Sturm sequences for 15 bosons that pair into molecules

Atoms a and molecules b are bosons with a†a + 2b†b = 15, and H = Ub†²b² + δb†b + g(b†a² + h.c.). Enclose the two lowest levels E₀ and E₁ for
  (a) U = 2, δ = 2, g = 3
  (b) U = 2, δ = −6, g = 3
  (c) U = 2, δ = 4, g = 3
  (d) U = −1, δ = 8, g = 3

Bounds are rounded outwards (lower ones down, upper ones up), and square roots are rounded up. Percentages come from the rounded numbers as printed, and are rounded up.

(a) In the states with k molecules, for k = 0 to 7, H is tridiagonal, and the squared element from k to k + 1 is cₖ = g²(k + 1)(15 − 2k)(14 − 2k). The diagonal is d = (0, 2, 8, 18, 32, 50, 72, 98), and c = (1890, 2808, 2970, 2592, 1890, 1080, 378). With √c ≤ (43.5, 53, 54.5, 51, 43.5, 32.9, 19.5), Gershgorin gives E₀ ≥ −99.5. Gaussian elimination writes H − E as a sum of squares, weighted by the pivots q₀ = d₀ − E and qₖ₊₁ = dₖ₊₁ − E − cₖ/qₖ. By Sylvester's law of inertia, as many are negative as there are levels below E. They are exact fractions, shown rounded:
E | pivots (rounded) | levels below E
−81 | 81.00, 59.67, 41.94, 28.18, 21.03, 41.11, 126.73, 176.02 | 0
−80 | 80.00, 58.38, 39.90, 23.56, 1.98, −825.98, 153.31, 175.53 | 1
−41 | 41.00, −3.10, 955.52, 55.89, 26.62, 20.01, 59.04, 132.60 | 1
−40 | 40.00, −5.25, 582.86, 52.90, 23.01, 7.85, −25.62, 152.75 | 2
So −81 < E₀ < −80 and −41 < E₁ < −40. E₁ − E₀ is 40 to within 2.5%.

(b) The diagonal is d = (0, −6, −8, −6, 0, 10, 24, 42), and c = (1890, 2808, 2970, 2592, 1890, 1080, 378). With √c ≤ (43.5, 53, 54.5, 51, 43.5, 32.9, 19.5), Gershgorin gives E₀ ≥ −115.5.
E | pivots (rounded) | levels below E
−98 | 98.00, 72.71, 51.38, 34.20, 22.21, 22.90, 74.83, 134.95 | 0
−97 | 97.00, 71.52, 49.74, 31.28, 14.15, −26.59, 161.61, 136.66 | 1
−61 | 61.00, 24.02, −63.92, 101.46, 35.45, 17.69, 23.95, 87.22 | 1
−60 | 60.00, 22.50, −72.80, 94.80, 32.66, 12.13, −5.06, 176.66 | 2
So −98 < E₀ < −97 and −61 < E₁ < −60. E₁ − E₀ is 37 to within 2.8%.

(c) The diagonal is d = (0, 4, 12, 24, 40, 60, 84, 112), and c = (1890, 2808, 2970, 2592, 1890, 1080, 378). With √c ≤ (43.5, 53, 54.5, 51, 43.5, 32.9, 19.5), Gershgorin gives E₀ ≥ −95.5.
E | pivots (rounded) | levels below E
−77 | 77.00, 56.45, 39.26, 25.35, 14.76, 8.95, 40.37, 179.64 | 0
−76 | 76.00, 55.13, 37.07, 19.88, −14.41, 267.14, 155.96, 185.58 | 1
−36 | 36.00, −12.50, 272.64, 49.11, 23.22, 14.59, 45.99, 139.78 | 1
−35 | 35.00, −15.00, 234.20, 46.32, 19.04, −4.27, 372.14, 145.98 | 2
So −77 < E₀ < −76 and −36 < E₁ < −35. E₁ − E₀ is 41 to within 2.5%.

(d) The diagonal is d = (0, 8, 14, 18, 20, 20, 18, 14), and c = (1890, 2808, 2970, 2592, 1890, 1080, 378). With √c ≤ (43.5, 53, 54.5, 51, 43.5, 32.9, 19.5), Gershgorin gives E₀ ≥ −93.5.
E | pivots (rounded) | levels below E
−79 | 79.00, 63.08, 48.48, 35.74, 26.48, 27.62, 57.89, 86.47 | 0
−78 | 78.00, 61.77, 46.54, 32.18, 17.46, −10.22, 201.68, 90.13 | 1
−48 | 48.00, 16.63, −106.90, 93.78, 40.36, 21.17, 14.99, 36.79 | 1
−47 | 47.00, 14.79, −128.89, 88.04, 37.56, 16.68, 0.25, −1440.85 | 2
So −79 < E₀ < −78 and −48 < E₁ < −47. E₁ − E₀ is 31 to within 3.3%.